18 strictly correlated electrons in a Gaussian dot with a dome-shaped core

In the continuous plane, 18 electrons have a density ρ that is the sum of a part ∝ √(1 − r²/4) for r < 2, holding 8, and a part ∝ exp(−r²/9), holding 10. Pairs at distance d repel with w = 1/d. V is the least mean repulsion of any plan, a joint distribution of the 18 positions with density ρ.

Bounds on V are rounded outwards (lower ones down, upper ones up), and percentages come from the printed numbers unless stated otherwise.

A first bound uses only ∫r²ρ = 8·1.6 + 10·9 = 102.8. As Σ_{i<j} d² = 18Σ|r_i|² − |Σr_i|², the mean d² of the 153 pairs is at most (2/17)·102.8 ≈ 12.1, and since w is falling and convex in d², V is at least 153 times w at that d²: V ≥ 43.9.

Upper bounds. The mean number N(r) within r is 1, 2, … at r = 0.497, 0.708, 0.875, 1.02, 1.15, 1.28, 1.39, 1.51, 1.63, 1.75, 1.89, 2.14, 2.50, 2.87, 3.29, 3.81, 4.55. Cut ρ into 1800 thin annuli of equal weight, deal them into 100 equally likely configurations, optimize each one's angles and rotate it at random. Placing electrons at N(r) = t, 1 + t, 2 + t, … for 0 < t < 1 gives V ≤ 68.526, the zigzag t, 2 − t, 2 + t, 4 − t, 4 + t, … gives 68.414, and annealing the deal gives 68.348 (10 s).

Lower bounds. Suppose w ≥ g = u(r) + u(r′) + Σ_{l≤L} K_l(r, r′) cos lθ at all radii and mutual angles θ, where each kernel K_l is positive semidefinite. Summed over all pairs and self-pairs, its term is a sum of squared multipole moments, which average at least those of ρ (zero for l > 0). So V ≥ 17∫ρu + ½∬ρρK₀ − ½Σ∫ρK_l(r, r). A semidefinite program finds g in 20 radial splines, and interval arithmetic checks it everywhere, lowering it slightly where needed. Gaps to the best plan are relative to its repulsion:
L | unknowns | V ≥ | gap | time | g at r = r′ = 1.6
0 | 210 | 47.268 | 31% | 4 s | 0.312
1 | 420 | 60.275 | 12% | 8 s | 0.439 + 0.181 cos θ
2 | 630 | 65.043 | 4.8% | 7 s | 0.513 + 0.289 cos θ + 0.088 cos 2θ
3 | 840 | 67.000 | 2.0% | 6 s | 0.562 + 0.362 cos θ + 0.146 cos 2θ + 0.045 cos 3θ
4 | 1050 | 67.783 | 0.83% | 9 s | 0.595 + 0.416 cos θ + 0.188 cos 2θ + 0.079 cos 3θ + 0.025 cos 4θ
6 | 1470 | 68.161 | 0.27% | 14 s | 0.629 + 0.474 cos θ + 0.235 cos 2θ + 0.117 cos 3θ + 0.053 cos 4θ + 0.020 cos 5θ + 0.005 cos 6θ
8 | 1890 | 68.173 | 0.26% | 21 s | 0.636 + 0.486 cos θ + 0.246 cos 2θ + 0.125 cos 3θ + 0.059 cos 4θ + 0.024 cos 5θ + 0.007 cos 6θ + 0.001 cos 7θ
12 | 2730 | 68.178 | 0.25% | 52 s | 0.634 + 0.483 cos θ + 0.243 cos 2θ + 0.123 cos 3θ + 0.058 cos 4θ + 0.023 cos 5θ + 0.007 cos 6θ + 0.001 cos 7θ + 0.001 cos 8θ + 0.001 cos 10θ
Terms of g under 0.0005 in size are left out.

So 68.178 ≤ V ≤ 68.348. What follows is uncertified. In the best plan, multipole fluctuations account for 4% of the unrounded gap (l = 2), 3% (l = 3) and 2% (l = 6). The rest is any other l, w − g on the plan's pairs, and discretization.

The bound's derivative approximates the Kantorovich potential v = δV/δρ; a trap −v would balance the repulsion. The last three columns are averages over the best plan, for an electron at r and for the count within r:
r | N(r) | ρ | v − v(5.9) | r² × outward force | distance to nearest neighbour | count's variance
0.22 | 0.20 | 1.3 | 8.95 | 0.03 | 0.87 | 0.2
0.38 | 0.59 | 1.3 | 8.83 | 0.15 | 0.92 | 0.2
0.79 | 2.47 | 1.2 | 8.21 | 1.24 | 0.94 | 0.5
1.1 | 4.60 | 1.1 | 7.48 | 3.37 | 0.93 | 0.7
1.3 | 6.20 | 1.0 | 6.90 | 5.14 | 0.97 | 0.7
1.5 | 7.90 | 0.91 | 6.27 | 7.02 | 0.99 | 1.0
1.7 | 9.58 | 0.76 | 5.66 | 8.80 | 1.0 | 0.7
2.1 | 11.87 | 0.22 | 4.47 | 11.63 | 1.2 | 0.3
2.7 | 13.55 | 0.16 | 3.15 | 13.98 | 1.6 | 0.6
3.5 | 15.44 | 0.091 | 1.90 | 15.63 | 2.1 | 0.4
5 | 17.38 | 0.022 | 0.513 | 16.71 | 3.2 | 0.3
5.9 | 17.79 | 0.0074 | 0 | 16.94 | 4.0 | 0.2

How closely the rounded series for g follow w at r = r′ = 1.6 (rounded and not yet lowered, they can slightly exceed it):
θ | w | L = 1 | L = 2 | L = 4 | L = 12
15° | 2.394 | 0.614 | 0.868 | 1.228 | 1.431
30° | 1.207 | 0.596 | 0.807 | 1.037 | 1.117
45° | 0.817 | 0.567 | 0.717 | 0.808 | 0.816
60° | 0.625 | 0.530 | 0.614 | 0.618 | 0.620
75° | 0.513 | 0.486 | 0.512 | 0.496 | 0.512
90° | 0.442 | 0.439 | 0.425 | 0.432 | 0.442
105° | 0.394 | 0.392 | 0.362 | 0.393 | 0.394
120° | 0.361 | 0.349 | 0.325 | 0.360 | 0.359
150° | 0.324 | 0.282 | 0.307 | 0.316 | 0.322
180° | 0.312 | 0.258 | 0.312 | 0.313 | 0.314

Each program's dual is a relaxed pair distribution. In any plan 18 + 2⟨Σ_{i<j} cos lθ⟩ is a mean square, but these distributions need to keep it nonnegative only for l ≤ L:
l | L = 1 | L = 2 | L = 4 | L = 12 | plan
1 | 0.2 | 0.2 | 0.2 | 0.2 | 0.3
2 | −278 | 0.8 | 0.7 | 0.4 | 0.3
3 | 68 | −262 | 3 | 4 | 2.9
4 | 295 | 82 | 1.5 | 3 | 4
5 | −59 | 37 | −178 | 7 | 2.5
6 | −228 | 253 | 112 | 23 | 22